Temple's bound by hand for the lowest Pᵉ level of charges −3, −1, +12 with masses 3, 2, ∞

Particles 1, 2 and 3 have charges −3, −1, +12 and masses 3, 2, ∞, and move in continuous space. With ħ = 1,
H = p₁²/6 + p₂²/4 − 36/r₁ − 12/r₂ + 3/r₁₂,
where r₁ and r₂ are measured from particle 3.
The Pᵉ sector has L = 1 and even parity. It has no s orbitals, so its continuum starts at E∞ = −486, the 2p energy of the pair (1, 3). Enclose its lowest level E₁ with a single exponential, relative to the binding energy B = E∞ − E₁.

Bounds are rounded outwards (lower ones down, upper ones up). Gaps and the final percentages come from the printed numbers.

The next level. Removing the positive term 3/r₁₂ lowers the first levels to −522 (2p2p), −502 (2p3p) and −495 (2p4p). On 2p2p and 2p3p, r₁₂ has the matrix D ≈ [0.2143, −0.07230; −0.07230, 0.5235], and by Cauchy–Schwarz 1/r₁₂ is at least the operator that is D⁻¹ on them and 0 elsewhere (Bazley's projection). Adding 3D⁻¹ to their energies gives [−507.32, 2.03; 2.03, −495.99], with eigenvalues −507.67 and −495.64. 2p4p and the higher states stay put, so, rounding down, E₂ ≥ −495.7. With no level in between, (H − E₁)(H + 495.7) ≥ 0, which is Temple's E₁ ≥ ⟨H⟩ − σ²/(−495.7 − ⟨H⟩) for a state with ⟨H⟩ < −495.7 and variance σ².

An uncorrelated function. Take φ = A exp(−54r₁ − 9r₂), with wⱼ = xⱼ + iyⱼ, A = w₁z₂ − z₁w₂ and θᵢ the angle at particle i:
Hφ/φ = −506.25 − 3/r₂ + 3/r₁₂.
Here ⟨1/r₂⟩ = 4.5 and ⟨1/r₁₂⟩ = 73737/16807, so ⟨H⟩ ≈ −506.25000 − 13.50000 + 13.16184 = −506.58816, which rounds up to −506.588. Also ⟨1/r₁₂²⟩ ≈ 25.213, ⟨1/r₂²⟩ = 27 and ⟨1/(r₂r₁₂)⟩ = 122715/4802. The covariances of 1/r₂ and 1/r₁₂ are
[6.7500, 5.8122; 5.8122, 5.9648].
Weighted by the coefficients in Hφ/φ, the diagonal gives 60.7500 + 53.6832 and the cross terms −104.6196, so σ² ≈ 9.814. Subtracting 9.814/10.888 gives −507.490 ≤ E₁ ≤ −506.588.

A correlated function. Take φ = A exp(−54r₁ − 9.5r₂ + 0.2r₁₂):
Hφ/φ ≈ −508.57917 − 2.5/r₂ + 8/(3r₁₂) + 3.6 cos θ₁ + 0.95 cos θ₂.
Here ⟨1/r₂⟩ ≈ 4.65266, ⟨1/r₁₂⟩ ≈ 4.52359, ⟨cos θ₁⟩ ≈ 0.171244 and ⟨cos θ₂⟩ ≈ 0.973387, so ⟨H⟩ ≈ −508.57917 − 11.63165 + 12.06291 + 0.61648 + 0.92472 = −506.60671, which rounds up to −506.606. The covariances of 1/r₂, 1/r₁₂, cos θ₁ and cos θ₂ are
[7.228, 6.156, 0.2280, −0.08994; 6.156, 6.308, −0.01426, −0.08105; 0.2280, −0.01426, 0.1952, −0.003002; −0.08994, −0.08105, −0.003002, 0.002876].
Weighted by the coefficients in Hφ/φ, the diagonal gives 45.175 + 44.857 + 2.530 + 0.003 and the cross terms −86.462, so σ² ≈ 6.10. Subtracting 6.10/10.906 gives −507.166 ≤ E₁ ≤ −506.606.

For scale, a separate calculation with 111 Hylleraas terms gives −506.618868 ≤ E₁ ≤ −506.618828, whose upper end gives B ≈ 20.6. These are several choices of exp(−αr₁ − βr₂ + γr₁₂), some tuned on a coarse grid:
choice | α, β, γ | E₁ ≤ | σ² | E₁ ≥ | gap/B
hydrogenic | 54, 12, 0 | −504.755 | 88.8 | −514.57 | 0.48
tuned for ⟨H⟩ at γ = 0 | 54, 9, 0 | −506.588 | 9.814 | −507.490 | 0.044
tuned for Temple at γ = 0 | 54, 9, 0 | −506.588 | 9.814 | −507.490 | 0.044
tuned for ⟨H⟩ | 54, 9.5, 0.25 | −506.6077 | 6.17 | −507.174 | 0.027
tuned for Temple | 54, 9.5, 0.2 | −506.606 | 6.10 | −507.166 | 0.027
exact cusps | 54, 12, 1.8 | −505.919 | 199 | −525.4 | 0.95

One more term, ψ = (1 + t f) A exp(−54r₁ − 9.5r₂ + 0.2r₁₂), with t chosen for the lower bound:
f | t | E₁ ≤ | σ² | E₁ ≥ | gap/B
r₁₂² | −0.095 | −506.603 | 5.90 | −507.145 | 0.026
r₁r₂ cos θ₃ | 0.24 | −506.607 | 5.75 | −507.135 | 0.026
r₂² | 1.4 | −506.51359 | 6.58 | −507.123 | 0.030
The table leaves out f = r₁₂, (r₁ − r₂)², r₁r₂, r₁, r₂ and (r₁₂ − r₂), each of which removes under 3% of the lower bound's error. For f = r₂², in Lehmann's form, E₁ ≥ −495.7 + ‖(H + 495.7)ψ‖²/⟨ψ|H + 495.7|ψ⟩ ≈ −495.7 − (125.1 + 21.23t + 1.072t²)/(10.91 + 1.920t + 0.07118t²), which at t = 1.4 is at least −507.123.

Measured from −506.618828, that function's upper bound is 0.51% of B higher and its lower bound 2.4% lower, against 75% without repulsion. Bazley's small matrix itself gives E₁ ≥ −507.7, which is 5.2% lower.